Raising a lower bound with many small moment matrices: two C–O π bonds of Ni(CO)₄

Ni(CO)₄, tetrahedral at the metal. Bond lengths in Å: C8–O9 1.15. We keep 4 electrons in 4 atom-centred combinations of RHF/6-31G orbitals, and freeze the other 80. They are 1 = p(C8), 2 = p(O9), 3 = p′(C8), 4 = p′(O9).

Let a_p and b_p remove an up and a down electron from orbital p, and E_pq = a_p†a_q + b_p†b_q. Then H = Σ h_pq E_pq + ½ Σ (pq|rs) (E_pq E_rs − δ_qr E_ps) is defined by these rounded integrals, with h_pq = h_qp and (pq|rs) = (qp|rs) = (rs|pq). Any others are set to zero. That can drop small repulsion integrals, apart from their mean field, which we add to h. With that and the rounding, this H is only a model of the active space. Energies are in millihartree.
h11 = −1552, h22 = −2489, h33 = −1552, h44 = −2489, h12 = −193, h34 = −193
(11|11) = 610, (11|22) = 368, (11|33) = 549, (11|44) = 360, (22|22) = 826, (22|33) = 360, (22|44) = 742, (33|33) = 610, (33|44) = 368, (44|44) = 826
(12|12) = 5, (13|13) = 31, (24|24) = 42, (34|34) = 5
(11|12) = 2, (22|12) = −5, (22|34) = −4, (33|34) = 2, (44|12) = −4, (44|34) = −5
(12|34) = 4, (13|24) = 4

E₀ is the lowest energy of this finite-basis H for N↑ = 2 up and N↓ = 2 down electrons. Write u_p = a_p†a_p and d_p = b_p†b_p for the occupations. ⟨H⟩ is linear in the moments, the expectation values of normal-ordered products, which make up the reduced density matrices (RDMs). As H is real, we can take the state to be real, so that a product and its adjoint have the same moment. We also average every state over exchanging up and down, so that ⟨d1⟩ = ⟨u1⟩ and so on. Minimizing ⟨H⟩ over all values of the moments that meet a chosen set of necessary conditions is a semidefinite program, and gives a lower bound (the variational 2-RDM method, or bootstrap).

The N-representability conditions that we impose are:
- Sum rules: ⟨(N↑ − 2)X⟩ = ⟨(N↓ − 2)X⟩ = 0, where X is 1, a_p†a_q or b_p†b_q.
- Box bounds: a product of occupations has a moment between 0 and 1, and any other moment is within ±0.5.
- ⟨A†A⟩ ≥ 0 for each single operator A that is a product of one or two creators or annihilators.
- The square O†O has ⟨O†O⟩ ≥ 0 for every real combination O of the operators in a chosen basis, so that their moment matrix ⟨A†B⟩ is positive semidefinite. It has a block for each way of changing N↑ and N↓, up to exchanging them: a†a (with b†b and 1), a†b, aa, ba, a†a†, a†b†, a and a†. Complete blocks give the P (pair), Q (hole pair) and G (particle–hole) conditions.

This H is small enough to diagonalize, so we do that first. To make a trial state, we take the main kets of the exact lowest state, and optimize and round their amplitudes. This trial state, which we don't normalize, gives an upper bound. In its kets, pq creates the singlet pair a_p†b_q† + a_q†b_p†, and pp creates a_p†b_p†.
ψ = 100|22 44⟩ + 95|12 44⟩ + 95|22 34⟩ + 55|12 34⟩ + 44|11 44⟩ + 44|22 33⟩ + 16|11 34⟩ + 16|12 33⟩ + 4|13 24⟩ − 3|11 22⟩ + 3|11 33⟩ − 3|33 44⟩
Its energy is U ≈ −6188.661, and its correlation energy, counted from the determinant of its most occupied natural orbitals, is 64. The orbitals hold 0.56, 1.44, 0.56 and 1.44 electrons. By the gap we mean U minus the lower bound, and by a gain or loss a rise or fall of the lower bound. We also solve with complete blocks beforehand, and use that bound and E₀ to judge our progress and decide when to stop.

We start with these operators in the basis:
Complete blocks: a†a, a†a†
The bound is then −6203.68.

Small matrices are cheaper than large ones, so instead of enlarging that basis we now choose small sets of operators of one type, and require each set's own moment matrix to be positive semidefinite. Sets may overlap. A step can start a new set, extend one, or merge two, and its cost is the number of new entries below the diagonal. At each step we look for moves that would rule out the current minimizer, and shortlist them by cheap estimates that use ψ. We try each candidate by solving again, and keep the one that gains most for its cost. Those that we show or work through are picked afterwards: the best of each sort of move, and a random sample of the others. Choices are made before rounding, and ties or very near ties are broken arbitrarily. Gains, losses and computed bounds follow from the rounded gaps, so a very small gain or loss shows as zero. Moments, matrix entries, weights and other diagnostics are each rounded from unrounded values, so they can disagree in the last digits, or show as zero when small. Numbers are computed in floating point unless they are called proved. Proved bounds are rounded outwards, and the windows between them come from the printed numbers, as do percentages. By the minimizer we mean the optimal moments, taken near their analytic centre if they aren't unique.

The dual solution is a certificate: it writes ⟨H⟩ as the bound plus nonnegative terms, such as weighted squares. A term's slack is its value in ψ, so the slacks add up to the gap and show where the bound, or ψ, falls short. In a tight certificate, an operator's square can therefore have a large weight only if the operator nearly annihilates ψ. A certificate's split into squares isn't unique, so squares that we quote in different places can come from different splits.

Step 1. The gap is 15.02. We try 18 candidates, and show 6.
Slack in each block or other part of the certificate, leaving out any that rounds to zero: single operators 0.1, a†a 14.8, a†a† 0.1.
The off-diagonal moments that lower the minimizer's energy most, relative to ψ, are ⟨a2†b2†b4a4⟩ = −0.023 (−0.004 in ψ; coefficient 84 in ⟨H⟩, counting every term with this moment), ⟨a2†b4†b2a4⟩ = −0.023 (−0.007 in ψ; coefficient 84 in ⟨H⟩), ⟨a1†b1†b3a3⟩ = −0.023 (−0.004 in ψ; coefficient 62 in ⟨H⟩) and ⟨a1†b3†b1a3⟩ = −0.023 (−0.007 in ψ; coefficient 62 in ⟨H⟩).
candidate | a violated O | ⟨O†O⟩ | in ψ | cost | gain
start {a2†b1, a2†b2} | a2†b1 − 0.3 a2†b2 | −0.023 | 0.0042 | 1 | 2.75
start {a3†b4, a4†b3, a4†b4} | a4†b3 − 0.7 a4†b4 − 0.3 a3†b4 | −0.060 | 0.0035 | 3 | 4.64
start {b3a3, b4a3} | b3a3 − 0.3 b4a3 | −0.023 | 0.0041 | 1 | 2.60
start {b3a3, b3a4} | b3a3 − 0.3 b3a4 | −0.023 | 0.0041 | 1 | 2.60
start {a3†b3†, a3†b4†, a4†b4†} | a4†b4† + 0.7 a3†b4† + 0.3 a3†b3† | −0.060 | 0.0034 | 3 | 4.60
start {a4†b3†, a4†b4†} | a4†b4† + 0.3 a4†b3† | −0.023 | 0.0041 | 1 | 2.71
We start {a2†b1, a2†b2}.

Step 2. The gap is 12.27. We try 20 candidates, and show 6.
Terms with most slack, taking at most one from each block: the square of u4 + d4 + 0.7 u2 − 2.56 + … with weight 201 has 4.9.
The minimizer has ⟨d4a1†a2⟩ = 0.300 (0.317 in ψ; coefficient −16 in ⟨H⟩), ⟨u1d4⟩ = 0.236 (0.229 in ψ), ⟨u1⟩ = 0.285, ⟨u2⟩ = 0.715, ⟨u2d4⟩ = 0.488 and ⟨a1†a2⟩ = 0.416. For O = a4†b1 − 0.5 a4†b2,
⟨O†O⟩ = [⟨u1⟩ − ⟨u1d4⟩] + 0.25[⟨u2⟩ − ⟨u2d4⟩] − [⟨a1†a2⟩ − ⟨d4a1†a2⟩] = 0.0490 + 0.0568 − 0.1160 = −0.0102, against 0.0035 in ψ.
candidate | a violated O | ⟨O†O⟩ | in ψ | cost | gain
start {a3†b3, a3†b4, a4†b3} | a4†b3 + 0.7 a3†b3 − 0.3 a3†b4 | −0.044 | 0.0035 | 3 | 3.92
start {a4†b1, a4†b2} | a4†b1 − 0.5 a4†b2 | −0.010 | 0.0035 | 1 | 1.66
start {b3a3, b3a4} | b3a3 − 0.3 b3a4 | −0.014 | 0.0041 | 1 | 1.56
start {a1†b3†, a1†b4†, a2†b4†} | a2†b4† + 0.8 a1†b4† + 0.3 a1†b3† | −0.034 | 0.0027 | 3 | 4.08
start {a3†b3†, a3†b4†, a4†b4†} | a4†b4† + 0.7 a3†b4† + 0.3 a3†b3† | −0.044 | 0.0034 | 3 | 4.14
start {a4†b1†, a4†b2†} | a4†b2† + 0.5 a4†b1† | −0.011 | 0.0036 | 1 | 1.25
We start {a4†b1, a4†b2}.

Step 3. The gap is 10.61. We try 18 candidates, and show 5.
candidate | a violated O | ⟨O†O⟩ | in ψ | cost | gain
add a3†b2 to {a4†b1, a4†b2} | a4†b1 − 0.9 a4†b2 − 0.4 a3†b2 | −0.021 | 0.0057 | 2 | 2.98
start {a3†b3, a4†b3} | a4†b3 + 0.4 a3†b3 | −0.019 | 0.0019 | 1 | 2.68
start {a3†b4, a4†b3, a4†b4} | a4†b3 − 0.7 a4†b4 − 0.3 a3†b4 | −0.053 | 0.0035 | 3 | 3.99
start {b3a1, b3a2, b4a2} | b3a1 − 0.9 b3a2 + 0.3 b4a2 | −0.027 | 0.0018 | 3 | 1.88
start {a3†b3†, a3†b4†, a4†b4†} | a4†b4† + 0.7 a3†b4† + 0.3 a3†b3† | −0.055 | 0.0034 | 3 | 3.87
We start {a3†b3, a4†b3}.

Step 4. The gap is 7.93. We try 23 candidates, and show 5.
Terms with most slack: the square of u4 + d4 + 0.98 u2 − 2.34 + … with weight 240 has 2.0; the square of a4†b1 − 0.46 a4†b2 with weight 298 has 0.9.
candidate | a violated O | ⟨O†O⟩ | in ψ | cost | gain
add a1†b2 to {a2†b1, a2†b2} | a2†b1 − 0.8 a2†b2 − 0.3 a1†b2 | −0.013 | 0.0009 | 2 | 1.19
add a3†b4 to {a3†b3, a4†b3} | a4†b3 + 0.9 a3†b3 − 0.4 a3†b4 | −0.023 | 0.0025 | 2 | 1.54
start {a3†b1, a4†b1} | a4†b1 + 0.5 a3†b1 | −0.0060 | 0.0035 | 1 | 0.62
start {a3†b4, a4†b3, a4†b4} | a4†b3 − 0.8 a4†b4 − 0.4 a3†b4 | −0.020 | 0.0069 | 3 | 1.31
start {a2†b2†, a3†b4†, a4†b4†} | a4†b4† + 0.7 a2†b2† + 0.4 a3†b4† | −0.037 | 0.017 | 3 | 0.08
We add a3†b4 to {a3†b3, a4†b3}.

Step 5. The gap is 6.39. We try 20 candidates, and show 7.
Off the diagonal, the energy is lowered most by ⟨a2†b2†b4a4⟩ = −0.030 (−0.004 in ψ; coefficient 84 in ⟨H⟩), ⟨a1†b1†b3a3⟩ = −0.030 (−0.004 in ψ; coefficient 62 in ⟨H⟩), ⟨a1†b3†b4a2⟩ = 0.112 (0.133 in ψ; coefficient 16 in ⟨H⟩) and ⟨a1†b1†b2a2⟩ = 0.095 (0.122 in ψ; coefficient 10 in ⟨H⟩).
The minimizer has ⟨a1†b3†b4a2⟩ = 0.112 (0.133 in ψ; coefficient 16 in ⟨H⟩) and ⟨d4a1†a2⟩ = 0.310 (0.317 in ψ; coefficient −16 in ⟨H⟩). For A = a4†b1, B = a4†b2 and C = a3†b2,
⟨A†A⟩ = ⟨u1⟩ − ⟨u1d4⟩ = 0.048
⟨A†B⟩ = ⟨a1†a2⟩ − ⟨d4a1†a2⟩ = 0.1056, ⟨B†B⟩ = ⟨u2⟩ − ⟨u2d4⟩ = 0.234
⟨A†C⟩ = −⟨a1†b3†b4a2⟩ = −0.112, ⟨B†C⟩ = −⟨d2a3†a4⟩ = −0.306, ⟨C†C⟩ = ⟨u2⟩ − ⟨u2d3⟩ = 0.48
So O = A − 0.8B − 0.3C has ⟨O†O⟩ = −0.0077, against 0.0025 in ψ.
candidate | a violated O | ⟨O†O⟩ | in ψ | cost | gain
add a2†b3 to {a4†b1, a4†b2} | a4†b1 + 0.5 a2†b3 − 0.4 a4†b2 | −0.017 | 0.013 | 2 | 0.05
add a3†b2 to {a4†b1, a4†b2} | a4†b1 − 0.8 a4†b2 − 0.3 a3†b2 | −0.0077 | 0.0025 | 2 | 0.85
start {a3†b1, a4†b1} | a4†b1 + 0.5 a3†b1 | −0.0042 | 0.0035 | 1 | 0.25
start {b1a1, b2a1, b3a3} | b1a1 + 0.6 b3a3 − 0.4 b2a1 | −0.023 | 0.013 | 3 | 0.01
start {b3a1, b4a1} | b3a1 − 0.5 b4a1 | −0.0039 | 0.0036 | 1 | 0.14
start {b1a3, b2a3, b2a4} | b1a3 − 0.8 b2a3 + 0.24 b2a4 | −0.0082 | 0.0012 | 3 | 0.18
start {a2†b1†, a2†b2†} | a2†b2† + 0.4 a2†b1† | −0.0019 | 0.0018 | 1 | 0.08
We add a3†b2 to {a4†b1, a4†b2}.

Step 6. The gap is 5.54. We try 18 candidates, and show 7.
candidate | a violated O | ⟨O†O⟩ | in ψ | cost | gain
add a1†b2 to {a2†b1, a2†b2} | a2†b1 − 0.7 a2†b2 − 0.3 a1†b2 | −0.0060 | 0.0035 | 2 | 0.53
add a2†b3 to {a3†b2, a4†b1, a4†b2} | a4†b1 + 0.5 a2†b3 − 0.4 a4†b2 | −0.017 | 0.013 | 3 | 0.02
start {a2†b3, a2†b4} | a2†b3 − 0.5 a2†b4 | −0.0042 | 0.0035 | 1 | 0.13
start {b1a1, b3a3, b3a4} | b3a3 + 0.6 b1a1 − 0.3 b3a4 | −0.022 | 0.015 | 3 | 0.00
start {b1a3, b1a4} | b1a3 − 0.5 b1a4 | −0.0036 | 0.0036 | 1 | 0.09
start {a1†b2†, a2†b2†, a4†b4†} | a2†b2† + 0.6 a4†b4† + 0.4 a1†b2† | −0.029 | 0.013 | 3 | 0.06
start {a2†b2†, a4†b3†, a4†b4†} | a4†b4† + 0.6 a2†b2† + 0.3 a4†b3† | −0.024 | 0.015 | 3 | 0.00
We add a1†b2 to {a2†b1, a2†b2}.

Step 7. The gap is 5.01. We try 18 candidates, and show 5.
Slack by part: a†a 4.5, a†b 0.5.
Terms with most slack: the square of a4†a2 + b4†b2 + 0.82 b2†b4 + 0.82 a2†a4 + … with weight 20 has 1.6.
The minimizer has ⟨d1a3†a4⟩ = 0.1118 (0.104 in ψ; coefficient 0 in ⟨H⟩), ⟨u1d3⟩ = 0.050, ⟨u1d4⟩ = 0.232, ⟨u2d4⟩ = 0.49, ⟨d4a1†a2⟩ = 0.311 and ⟨a1†b3†b4a2⟩ = 0.125. For O = b3a1 − 0.8 b4a1 + 0.2 b4a2,
⟨O†O⟩ = ⟨u1d3⟩ + 0.64⟨u1d4⟩ + 0.04⟨u2d4⟩ − 1.6⟨d1a3†a4⟩ + 0.4⟨a1†b3†b4a2⟩ − 0.32⟨d4a1†a2⟩ = 0.0500 + 0.1485 + 0.0196 − 0.1789 + 0.0500 − 0.0995 = −0.0103, against 0.0021 in ψ.
candidate | a violated O | ⟨O†O⟩ | in ψ | cost | gain
add a3†b1 to {a3†b2, a4†b1, a4†b2} | a4†b1 + 0.8 a3†b1 − 0.2 a3†b2 | −0.010 | 0.0019 | 3 | 0.73
start {a3†b1, a4†b1} | a4†b1 + 0.5 a3†b1 | −0.0038 | 0.0035 | 1 | 0.16
start {b3a1, b4a1, b4a2} | b3a1 − 0.8 b4a1 + 0.2 b4a2 | −0.010 | 0.0021 | 3 | 0.44
start {a1†b3†, a2†b3†, a2†b4†} | a2†b4† + 0.8 a2†b3† + 0.2 a1†b3† | −0.0094 | 0.0021 | 3 | 0.27
start {a3†b1†, a3†b2†, a4†b2†} | a4†b2† + 0.8 a3†b2† + 0.2 a3†b1† | −0.0094 | 0.0021 | 3 | 0.27
We add a3†b1 to {a3†b2, a4†b1, a4†b2}.

We stop here, because our limited search finds no candidate that gains much for its cost, though a wider one might. We end with 3 sets and 12 entries, for which the bound is −6192.94 and the gap is 4.28:
set | loss if removed
a3†b3, a3†b4, a4†b3 | 2.90
a1†b2, a2†b1, a2†b2 | 2.93
a3†b1, a3†b2, a4†b1, a4†b2 | 2.78
Merging all the sets of each type would take 45 entries and leave a gap of 4.27.

Completing every block, which gives all of P, Q and G, would leave a gap of 1.509. Adding the T1 and T2 conditions as well, ⟨O†O + OO†⟩ ≥ 0 for every cubic O, would leave 0.209.

The sum-of-squares certificate for the conditions that we chose, rounded to rational numbers and verified in exact arithmetic, proves E₀ ≥ −6192.95. These are some of its main squares:
weight | operator | slack
362 | d2 + 0.82 u2 + 0.74 d4 − 2.01 + … | 1.16
162 | u4 + 0.67 d4 − 0.65 a4†a3 − 1.5 + … | 0.20
109 | a2†a1 − 0.86 u2 − 0.42 b2†b1 + 0.44 + … | 0.14
74 | u3 + 0.97 a4†a3 + 0.85 d3 − 0.81 + … | 0.13
50 | b2†b4 + 0.93 b4†b2 + 0.86 b1†b3 + 0.79 b3†b1 + … | 0.25
45 | a2†a4 + 0.93 a4†a2 + 0.89 a1†a3 + 0.82 a3†a1 + … | 0.19
The operator u4 − 1.7 a4†a3 takes an electron from the antibonding combination of p′(O9) and p′(C8), φ4 − 1.7φ3 (where φ_p is orbital p), which holds only 0.03 up electrons. So its square averages to only 0.10 in ψ, against 0.72 for u4 alone.
The operator a2†a1 − 0.6 u2 takes an electron from the antibonding combination of p(C8) and p(O9), φ1 − 0.6φ2, which holds only 0.03 up electrons. So its square averages to only 0.034 in ψ, against 0.28 for a2†a1 alone.
To see why a4†a3 and the constant go together, note that a4†a3|12 34⟩ = |12 44⟩. These kets have amplitudes 55 and 95 in ψ, so they cancel in a4†a3 − 0.58. Its square averages to 0.13 in ψ, against 0.28 for a4†a3 alone.

With the trial state, we have proved −6192.95 ≤ E₀ ≤ −6188.66, a window of 4.29, or 6.7% of ψ's correlation energy. Our earlier diagonalization gave E₀ ≈ −6188.68, so the lower bound is off by 4.27 and the upper by 0.02.